A one-dimensional mixture of one Bose gas and three Fermi gases with contact repulsion

Spinless particles fill an infinite line, with ħ = 1, total density 1 and pair potentials λc δ(x − x′). We bound the ground-state energy per particle, E, at λ = 0.05, 0.2, 1 and 10.

Species | Density | Mass | c with A | c with B | c with C | c with D
A (boson) | 0.1 | 1 | 3 | 5 | 0 | 1
B (fermion) | 0.1 | 1 | 5 | – | 4 | 0
C (fermion) | 0.4 | 1 | 0 | 4 | – | 2
D (fermion) | 0.4 | 1 | 1 | 0 | 2 | –

Bounds on E and e(γ) are rounded outwards (lower ones down, upper ones up). Gaps come from the printed numbers.

A Lieb–Liniger gas of density n, inverse mass μ and coupling g has the energy density μn³e(γ)/2, with γ = g/(μn). Here e rises from γ at weak coupling to π²/3, and is enclosed from its integral equation, at the unrounded γ. The lowest state of any symmetry is bosonic, so this is a lower bound for any set of species that share μ and g. Split H into such pieces, where the μ's of those that hold a species add to at most its 1/mass, and the g's of those that hold a pair to at most its λc. The pieces' energies add to a lower bound. Like fermions never meet, so their coupling counts as ∞.

λ | Piece | n | μ | g | γ | e(γ) ≥ | Energy
0.05 | AB | 0.2 | 0.22 | 0.1 | 2.27 | 1.141 | 0.00100
0.05 | AD | 0.5 | 0.0095 | 0.05 | 10.5 | 2.346 | 0.00139
0.05 | BC | 0.5 | 0.036 | 0.2 | 11.1 | 2.383 | 0.00536
0.05 | CD | 0.8 | 0.029 | 0.1 | 4.31 | 1.646 | 0.01222
0.05 | B | 0.1 | 0.744 | ∞ | ∞ | 3.289 | 0.00122
0.05 | C | 0.4 | 0.935 | ∞ | ∞ | 3.289 | 0.09841
0.05 | D | 0.4 | 0.9615 | ∞ | ∞ | 3.289 | 0.10120
So E ≥ 0.2208. Unused coupling: AB 0.15.
0.2 | AB | 0.2 | 0.86 | 0.4 | 2.33 | 1.158 | 0.0040
0.2 | AD | 0.5 | 0.038 | 0.2 | 10.5 | 2.346 | 0.0056
0.2 | BC | 0.5 | 0.14 | 0.8 | 11.4 | 2.402 | 0.0210
0.2 | CD | 0.8 | 0.12 | 0.4 | 4.17 | 1.618 | 0.0497
0.2 | C | 0.4 | 0.74 | ∞ | ∞ | 3.289 | 0.0779
0.2 | D | 0.4 | 0.842 | ∞ | ∞ | 3.289 | 0.0886
So E ≥ 0.246. Unused coupling: AB 0.6.
1 | AB | 0.2 | 0.54 | 1.8 | 16.7 | 2.630 | 0.0057
1 | AD | 0.5 | 0.18 | 1 | 11.1 | 2.383 | 0.0268
1 | BC | 0.5 | 0.458 | 4 | 17.5 | 2.655 | 0.0760
1 | CD | 0.8 | 0.542 | 2 | 4.61 | 1.702 | 0.2362
1 | A | 0.1 | 0.28 | 0.2 | 7.14 | 2.058 | 0.0003
1 | B | 0.1 | 0.002 | ∞ | ∞ | 3.289 | 3×10⁻⁶
1 | D | 0.4 | 0.278 | ∞ | ∞ | 3.289 | 0.0293
So E ≥ 0.374. Unused coupling: AB 3.2.
10 | AB | 0.2 | 1 | 30 | 150 | 3.203 | 0.0128
10 | CD | 0.8 | 1 | 20 | 25.0 | 2.823 | 0.7227
So E ≥ 0.735. Unused coupling: AB 20, AD 10, BC 40.

From above, a group of species shares one Lieb–Liniger wavefunction, with μ averaged over its particles and g over its pairs. Groups that overlap are independent, and add the mean field λc n n′ for each two of their species. Separate domains divide the line; n is then the density inside one, and its energy is weighted by its share.

λ | Group | Domain (share) | n | μ | g | γ | e(γ) ≤ | Energy
0.05 | A | 1 (1) | 0.1 | 1 | 0.15 | 1.50 | 0.8624 | 0.00043
0.05 | B | 1 (1) | 0.1 | 1 | ∞ | ∞ | 3.290 | 0.00165
0.05 | C | 1 (1) | 0.4 | 1 | ∞ | ∞ | 3.290 | 0.10528
0.05 | D | 1 (1) | 0.4 | 1 | ∞ | ∞ | 3.290 | 0.10528
Mean field adds 0.02850, so E ≤ 0.2412.
0.2 | A | 1 (1) | 0.1 | 1 | 0.6 | 6.00 | 1.919 | 0.0010
0.2 | B | 1 (1) | 0.1 | 1 | ∞ | ∞ | 3.290 | 0.0016
0.2 | C | 1 (1) | 0.4 | 1 | ∞ | ∞ | 3.290 | 0.1053
0.2 | D | 1 (1) | 0.4 | 1 | ∞ | ∞ | 3.290 | 0.1053
Mean field adds 0.1140, so E ≤ 0.328.
1 | A | 1 (1) | 0.1 | 1 | 3 | 30.0 | 2.894 | 0.0014
1 | BC | 1 (1) | 0.5 | 1 | ∞ | ∞ | 3.290 | 0.2056
1 | D | 1 (1) | 0.4 | 1 | ∞ | ∞ | 3.290 | 0.1053
Mean field adds 0.4100, so E ≤ 0.723.
10 | A | 1 (0.5) | 0.2 | 1 | 30 | 150 | 3.204 | 0.0064
10 | C | 1 (0.5) | 0.8 | 1 | ∞ | ∞ | 3.290 | 0.4211
10 | B | 2 (0.5) | 0.2 | 1 | ∞ | ∞ | 3.290 | 0.0066
10 | D | 2 (0.5) | 0.8 | 1 | ∞ | ∞ | 3.290 | 0.4211
So E ≤ 0.856.

Method | λ = 0.05 | λ = 0.2 | λ = 1 | λ = 10
E ≥, pieces of one species (0.03 s per λ) | 0.2126 | 0.213 | 0.213 | 0.213
E ≥, pieces of up to two species (0.08 s) | 0.2208 | 0.246 | 0.374 | 0.735
E ≥, pieces of up to three species (0.07 s) | 0.2208 | 0.246 | 0.374 | 0.735
E ≥, pieces of up to four species (0.08 s) | 0.2208 | 0.246 | 0.374 | 0.735
E ≤, all independent | 0.2412 | 0.328 | 0.784 | 5.914
E ≤, one group | 1.6450 | 1.645 | 1.645 | 1.645
E ≤, all apart | 1.2840 | 1.358 | 1.495 | 1.625
E ≤, best grouping | 0.2412 | 0.328 | 0.723 | 0.856
best gap/upper bound | 8.5% | 25% | 48% | 14%